Casimir inequalities for a spin-½ Heisenberg strip with one site, one triangle and five squares per cell

Each site n ∈ ℤ has a spin Sₙ of length ½ (ħ = 1), and

H = Σₙ [3 Sₙ·Sₙ₊₂ + 2 (Sₙ·Sₙ₊₃ + Sₙ·Sₙ₊₄)].

Bound the ground-state energy per site, e, in exact rationals by adding angular momenta.

Bounds and percentage ranges are rounded outwards (lower ends down, upper ends up), but a fraction's decimal after ≈ is rounded to the nearest. The gap and percentages come from the printed bounds.

Averaged over n, let x = ⟨Sₙ·Sₙ₊₂⟩, y = ⟨Sₙ·Sₙ₊₃⟩ and z = ⟨Sₙ·Sₙ₊₄⟩, so that e = 3x + 2y + 2z. A block here is two groups of spins, with one coupling inside each and one between them. The pairs in a group of total length A add up to [A(A + 1) − Σs(s + 1)]/2, and groups of lengths A ≥ B have a scalar product in [−B(A + 1), AB]. A block's lowest level is a linear inequality on the means, and a linear program combines these.

Single bonds give x ≥ −3/4, y ≥ −3/4 and z ≥ −3/4, so e ≥ −9/4 − 3/2 − 3/2 = −21/4 = −5.25.

Blocks of three spins:
- (S₁ + S₃ + S₅)² ≥ 3/4 (spin ½ or more) puts its three pairs' sum at or above (3/4 − 3×3/4)/2, so 2x + z ≥ −3/4 (the last optimum had −9/4).
- S₄·(S₁ + S₇) ≥ −½×(1 + 1), so y ≥ −1/2 (was −3/4).
- S₅·(S₁ + S₂) ≥ −½×(1 + 1), so y + z ≥ −1 (was −3/2).
Then e = (3/2)(2x + z) + (3/2)y + (1/2)(y + z) ≥ −9/8 − 3/4 − 1/2 = −19/8 = −2.375. An optimal point is x = −1/8, y = −1/2, z = −1/2.

Blocks of four spins:
- S₅·(S₁ + S₂ + S₈) ≥ −½×(3/2 + 1), so 2y + z ≥ −5/4 (was −3/2).
Then e = (3/2)(2x + z) + y + (1/2)(2y + z) ≥ −9/8 − 1/2 − 5/8 = −9/4 = −2.25. An optimal point is x = −1/4, y = −1/2, z = −1/4. Such blocks of five or six gain nothing in x, y and z alone.

Bring in the uncoupled p = ⟨Sₙ·Sₙ₊₁⟩, which must cancel in the end:
- With S₃ + S₄ + S₅ of length ½ or 3/2, (S₁ + S₇)·(S₃ + S₄ + S₅) + S₃·S₄ + S₃·S₅ + S₄·S₅ is at least −1 − 3/4 = −7/4 or −5/2 + 3/4 = −7/4, so 3x + 2y + 2z + 2p ≥ −7/4.
- With S₁ + S₃ of length 0 or 1, −2 S₂·(S₁ + S₃) + S₁·S₃ is at least 0 − 3/4 = −3/4 or −1 + 1/4 = −3/4, so x − 4p ≥ −3/4.
- S₅·(S₁ + S₂ + S₈ + S₉) ≥ −½×(2 + 1), so y + z ≥ −3/4.
Then e = (6/7)(3x + 2y + 2z + 2p) + (3/7)(x − 4p) + (2/7)(y + z) ≥ −3/2 − 9/28 − 3/14 = −57/28 ≈ −2.0357. An optimal point is x = −5/28, y = −23/56, z = −19/56, p = 1/7.

Bring in the uncoupled q = ⟨Sₙ·Sₙ₊₅⟩, r = ⟨Sₙ·Sₙ₊₆⟩ and t = ⟨Sₙ·Sₙ₊₇⟩, which must cancel in the end:
- With S₁ + S₂ + S₃ + S₇ + S₈ of length ½, 3/2 or 5/2, 5 S₅·(S₁ + S₂ + S₃ + S₇ + S₈) + S₁·S₂ + S₁·S₃ + S₁·S₇ + S₁·S₈ + S₂·S₃ + S₂·S₇ + S₂·S₈ + S₃·S₇ + S₃·S₈ + S₇·S₈ is at least −15/4 − 3/2 = −21/4, −25/4 + 0 = −25/4 or −35/4 + 5/2 = −25/4, so 11x + 10y + 6z + 3p + 2q + 2r + t ≥ −25/4.
- With S₂ + S₆ of length 0 or 1, −2 S₁·(S₂ + S₆) + S₂·S₆ is at least 0 − 3/4 = −3/4 or −1 + 1/4 = −3/4, so z − 2p − 2q ≥ −3/4.
- With S₂ + S₇ of length 0 or 1, −2 S₁·(S₂ + S₇) + S₂·S₇ is at least 0 − 3/4 = −3/4 or −1 + 1/4 = −3/4, so −2p + q − 2r ≥ −3/4.
- With S₁ + S₂ of length 0 or 1, −2 S₈·(S₁ + S₂) + S₁·S₂ is at least 0 − 3/4 = −3/4 or −1 + 1/4 = −3/4, so p − 2r − 2t ≥ −3/4.
Then e = (2/11)(11x + 10y + 6z + 3p + 2q + 2r + t) + (1/2)(2x + z) + (2/11)(y + z) + (5/22)(z − 2p − 2q) + (1/11)(−2p + q − 2r) + (1/11)(p − 2r − 2t) ≥ −25/22 − 3/8 − 3/22 − 15/88 − 3/44 − 3/44 = −43/22 ≈ −1.9545. An optimal point is x = −5/33, y = −10/33, z = −59/132, p = 53/396, q = 7/396, r = 1/4, t = 19/99.

All two-group blocks of up to six among nine consecutive spins, with 8 unknowns, give e ≥ −1.8907 from 8 inequalities, a separate certificate that is not printed. The uncoupled p, q, r and t were picked with hindsight, by trying subsets of the means in this program's certificate.

From above, take products of blocks in which two groups at full length are coupled to their least total spin. The projection theorem gives the moments, and a bond between blocks has their product. Periods of 1, 2, 3, 4 and 6 sites were searched.
- Single spins, repeated every six sites: point S₁, S₂, S₃ up and S₄, S₅, S₆ down. Then x = (2×1/4 − 4×1/4)/6 = −1/12, y = −1/4 and z = (−4×1/4 + 2×1/4)/6 = −1/12, so e ≤ −11/12 ≈ −0.9167.
- Pairs, repeated every four sites: couple S₁ with S₃ to a singlet, so that ⟨S₁·S₃⟩ = −3/4; likewise S₂ with S₄. Then x = (−2×3/4 + 2×0)/4 = −3/8, y = 0 and z = 0, so e ≤ −9/8 = −1.125.
- Up to four spins, repeated every four sites: couple S₁ + S₆ (spin 1) with S₃ + S₄ (spin 1) to a singlet, so that, for example, ⟨S₁·S₃⟩ = −1/2. Then x = (−2×1/2 + 2×0)/4 = −1/4, y = (−2×1/2 + 2×0)/4 = −1/4 and z = 0, so e ≤ −5/4 = −1.25.

Numerically, weighted clusters of 13 spins certify e ≥ −1.682 (10 s), and a matrix-product state of bond dimension 32 certifies e ≤ −1.571 (1 s). The gap between the rational bounds −1.8907 (from all two-group blocks) and −5/4 is 0.641, about 41% of |e| ≈ 1.571. By the numerical bounds, the rational lower bound's own error is 32 to 50% of that gap.

The matrix-product state has x = −0.191, y = −0.339, z = −0.160, p = 0.125, q = 0.093, r = 0.184 and t = 0.095 (uncertified). Its excess over −43/22, which includes its own error, is the sum of each inequality's slack times its multiplier:

inequality | slack | multiplier | product
11x + 10y + 6z + 3p + 2q + 2r + t ≥ −25/4 | 0.823 | 2/11 | 0.150
2x + z ≥ −3/4 | 0.208 | 1/2 | 0.104
y + z ≥ −3/4 | 0.251 | 2/11 | 0.046
z − 2p − 2q ≥ −3/4 | 0.154 | 5/22 | 0.035
−2p + q − 2r ≥ −3/4 | 0.225 | 1/11 | 0.020
p − 2r − 2t ≥ −3/4 | 0.317 | 1/11 | 0.029

These products, from the rounded means, add up to 0.384.

With coupling J on the y and z bonds, e = 3x + Jy + Jz. Keep to coupled pairs. Other blocks then matter too:
- S₃·(S₁ + S₅) ≥ −½×(1 + 1), so x ≥ −1/2.
- S₄·(S₁ + S₂ + S₆) ≥ −½×(3/2 + 1), so 2x + y ≥ −5/4.
- S₄·(S₁ + S₂ + S₆ + S₇) ≥ −½×(2 + 1), so x + y ≥ −3/4.

J | optimal x, y, z | e ≥
0 to 1 | −1/2, −1/4, 1/4 | −3/2
1 to 12 | −1/4, −1/2, −1/4 | −3/4 − (3/4)J